Effective mass along ∇x from the ground state's density, in a body-centred tetragonal lattice with space group I4̄m2

In the infinite continuum, H = −∇² + (∇²√ρ)/√ρ has ground state √ρ, where

ρ = 1 − 0.2 C₁ − 0.4 C₂
C₁ = cos x cos z + cos y cos z
C₂ = cos x sin z − cos y sin z

The coordinates are the phases of the reciprocal basis vectors, in which ∇² = ∂x² + ∂y² + 1.5∂z². For small k along ∇x the lowest band is φ|k|². Bound φ = m/m*, which is also a mean-field condensate's superfluid fraction at this density.

Bounds are rounded outwards (lower ones down, upper ones up). Percentages come from the printed numbers.

For periodic u, the state √ρ exp(iκ(x + u)) has energy κ²J, where J = ⟨ρ|∇(x + u)|²⟩ is a mean over the cell. The best u is exact to order κ², so φ = min J. Subdividing the cell proves 0.19 ≤ ρ ≤ 1.81, so φ ≥ 0.19. By Cauchy–Schwarz, any conserved current also gives a lower bound. A uniform one gives φ ≥ 1/⟨1/ρ⟩ ≥ 0.87, and straight streamlines (Leggett) the mean of each line's harmonic mean, φ ≥ 0.94. At fixed x, ρ averages to 1, so no u(x) improves on φ ≤ 1.

Any u has a residual r = ∇·ρ∇(x + u), and correcting it would lower J by exactly ⟨r (−∇·ρ∇)⁻¹ r⟩. Replacing ρ there by its extremes puts the minimum between J − R/0.19 and J − R/1.81, where R = ⟨r (−∇²)⁻¹ r⟩. These eight waves are needed, with −∇²f = tf:

wave | t | mean square
f₁ = sin x sin z | 2.5 | 1/4
f₂ = sin x cos z | 2.5 | 1/4
f₃ = sin x cos y | 2 | 1/4
f₄ = sin 2x | 4 | 1/2
f₅ = sin x cos y sin 2z | 8 | 1/8
f₆ = sin x cos y cos 2z | 8 | 1/8
f₇ = sin 2x sin 2z | 10 | 1/4
f₈ = sin 2x cos 2z | 10 | 1/4

∇x·∇C₁ = −f₂ and ∇x·∇C₂ = −f₁. So u = 0 has r = 0.4 f₁ + 0.2 f₂ and R = 0.4²×(1/4)/2.5 + 0.2²×(1/4)/2.5 ≈ 0.02000, giving 0.894 ≤ φ ≤ 0.989, which gains nothing from below. Next vary u in f₁ and f₂.

−∇·(C₁∇f₁) = 2 f₅ + (5/4) f₇
−∇·(C₂∇f₁) = −(1/2) f₃ + (1/2) f₄ + 2 f₆ − (5/4) f₈
−∇·(C₁∇f₂) = (1/2) f₃ + (1/2) f₄ + 2 f₆ + (5/4) f₈
−∇·(C₂∇f₂) = −2 f₅ + (5/4) f₇

With coefficients c₁ and c₂, J = 1 − 0.2 c₁ − 0.1 c₂ + 0.625 c₁² + 0.625 c₂². Near its minimum, u = 0.16 f₁ + 0.08 f₂ has J ≈ 0.98000 and
r = −0.024 f₃ + 0.04 f₄ + 0.16 f₆ + 0.08 f₇ − 0.06 f₈.
Then R ≈ 0.000922 (its largest parts being 43% from f₆, 22% from f₄ and 17% from f₇), so 0.9751 ≤ φ ≤ 0.9795. The best u has the symmetry of ∇x·∇ρ, and all such waves up to a cutoff give:

symmetrized waves in u | J ≤ | φ ≥ | φ ≤ | width/(1 − φ) | time
3 with t ≤ 2.5 | 0.9800 | 0.9754 | 0.9795 | 19% | 5 ms
8 with t ≤ 6.5 | 0.9798 | 0.9760 | 0.9794 | 16% | 0.8 ms
19 with t ≤ 14 | 0.97898 | 0.97871 | 0.97895 | 1.1% | 0.9 ms
43 with t ≤ 22 | 0.978919 | 0.978870 | 0.978914 | 0.21% | 1 ms
103 with t ≤ 38.5 | 0.9789071 | 0.9789032 | 0.9789067 | 0.017% | 6 ms
227 with t ≤ 64 | 0.97890610 | 0.97890589 | 0.97890608 | 0.00090% | 8 ms

So 1.02154846 ≤ m*/m ≤ 1.02154866. Second order in ρ − 1 gives 1 − 0.02000, which is provably too high, by about 5.2% of 1 − φ. Along ∇z, φ lies in [0.9352, 0.9353], so that direction is heavier.

Changing the modulation gives:

ρ | second order | certified φ
1 − 0.1 C₁ − 0.2 C₂ | 0.9950 | [0.9949, 0.9950]
1 − 0.4 C₂ | 0.9840 | [0.9831, 0.9832]
1 − 0.2 C₁ | 0.9960 | [0.9959, 0.9960]